Random isotopes in a harmonic Lieb lattice: the zero-point energy

Atoms of mass 1 on the infinite Lieb lattice (A sites at the corners of squares and B sites on their edges) have one displacement x each. An A site (1/3 of all) has 4 neighbours, and a B site has 2 neighbours. A bond costs ½K(x_i − x_j)², with K = 1. Independently, with probability 1/2, each atom has its mass multiplied by 3.
Bound the quantum ground-state energy per atom, e, with ħ = 1.

Bounds and ranges, including those in percent, are rounded outwards (lower ends down, upper ends up). Gaps and other percentages come from the printed bounds.

Let ξ = 1 or 1/3 be the factor on an atom's inverse mass, so that ξ_k = ⟨ξᵏ⟩ = 2/3, 5/9, 14/27, 41/81, 122/243. With D the force-constant matrix in mass-weighted coordinates, e = ½ tr √D per atom. This is 0.75734 to 0.75739 if every ξ = 1, and 0.43725 to 0.43728 if every ξ = 1/3. It is jointly concave in the ξ's and, as a trace norm, jointly convex in their square roots. By Jensen's inequality, the uniform crystal with ξ = 2/3 gives e ≤ 0.6184, and that with ξ = 0.622 ≤ ⟨√ξ⟩² gives e ≥ 0.5972. The latter is also the energy of two pure domains, up to rounding.

At most μ₀ = 1 mode per atom can have ω > 0. The moments μ_k = tr Dᵏ per atom are sums over closed walks on the atoms. Staying has the weight 4/m on A and 2/m on B, and stepping along a bond −K/m. Using one atom j times brings a factor ξ_j:
μ₁ = (8/3)ξ₁ = 16/9
μ₂ = 8ξ₂ + (8/3)ξ₁² = 152/27
μ₃ = (80/3)ξ₃ + 24ξ₁ξ₂ = 1840/81
μ₄ = 96ξ₄ + (320/3)ξ₁ξ₃ + (136/3)ξ₂² + (32/3)ξ₁²ξ₂ = 24808/243
μ₅ = (1088/3)ξ₅ + 480ξ₁ξ₄ + 360ξ₂ξ₃ + (280/3)ξ₁²ξ₃ + (200/3)ξ₁ξ₂² = 352096/729

Now 2e sums ω over the modes, and μ_k sums ω²ᵏ. By Hölder's inequality, e ≤ ½√(μ₀μ₁) ≤ 0.6667 and e ≥ ½√(μ₁³/μ₂) ≥ 0.4995. Polynomials that are nonnegative for ω ≥ 0 and have no odd power beyond ω, summed over the modes, do better:
(ω − 1)²(ω − 2)²(ω² + 6ω + 11) = ω⁶ − 12ω⁴ + 75ω² − 108ω + 44 ≥ 0, so 216e ≤ 44μ₀ + 75μ₁ − 12μ₂ + μ₃, or e ≤ 0.6134.
ω(ω − 1.5)²(ω − 2)²(244ω³ + 1708ω² + 4309ω + 4116) = 244ω⁸ − 3194ω⁶ + 16155.25ω⁴ − 47655ω² + 37044ω ≥ 0, so 74088e ≥ 47655μ₁ − 16155.25μ₂ + 3194μ₃ − 244μ₄, or e ≥ 0.5590.

Such polynomials with n double roots need the moments up to μ_2n, and the best roots are Gauss nodes. The moments are exact, from an expansion in the fluctuations of ξ with the listed number of terms.
n | μ_2n/μ_(2n−1) | terms | e ≥ | e ≤ | gap/upper bound | seconds from n − 1 to n
2 | 4.49 | 52 | 0.568 | 0.613 | 7.3% | 0.002
3 | 4.86 | 224 | 0.5853 | 0.6031 | 3.0% | 0.003
4 | 4.98 | 854 | 0.5919 | 0.6012 | 1.5% | 0.005
5 | 5.05 | 3342 | 0.5951 | 0.6001 | 0.83% | 0.01
6 | 5.09 | 12020 | 0.5963 | 0.5997 | 0.57% | 0.03
8 | 5.17 | 160576 | 0.59774 | 0.59922 | 0.25% | 0.3
10 | 5.23 | 2063790 | 0.59825 | 0.59906 | 0.14% | 9
In all, 0.59825 ≤ e ≤ 0.59906.

The random mixture lies 0.1% to 0.3% above two pure domains, so zero-point motion strictly favours demixing. At other probabilities, with n = 9 or the domains for the lower bound:
probability | μ₁ | μ₂ | e ≥ | e ≤ | excess over domains
0.1 | 112/45 | 6488/675 | 0.72542 | 0.72612 | 0.005% to 0.109%
0.25 | 20/9 | 218/27 | 0.67789 | 0.67876 | 0.07% to 0.22%
0.75 | 4/3 | 10/3 | 0.51749 | 0.51872 | 0.03% to 0.28%
0.9 | 16/15 | 152/75 | 0.46925 (domains) | 0.47007 | at most 0.18%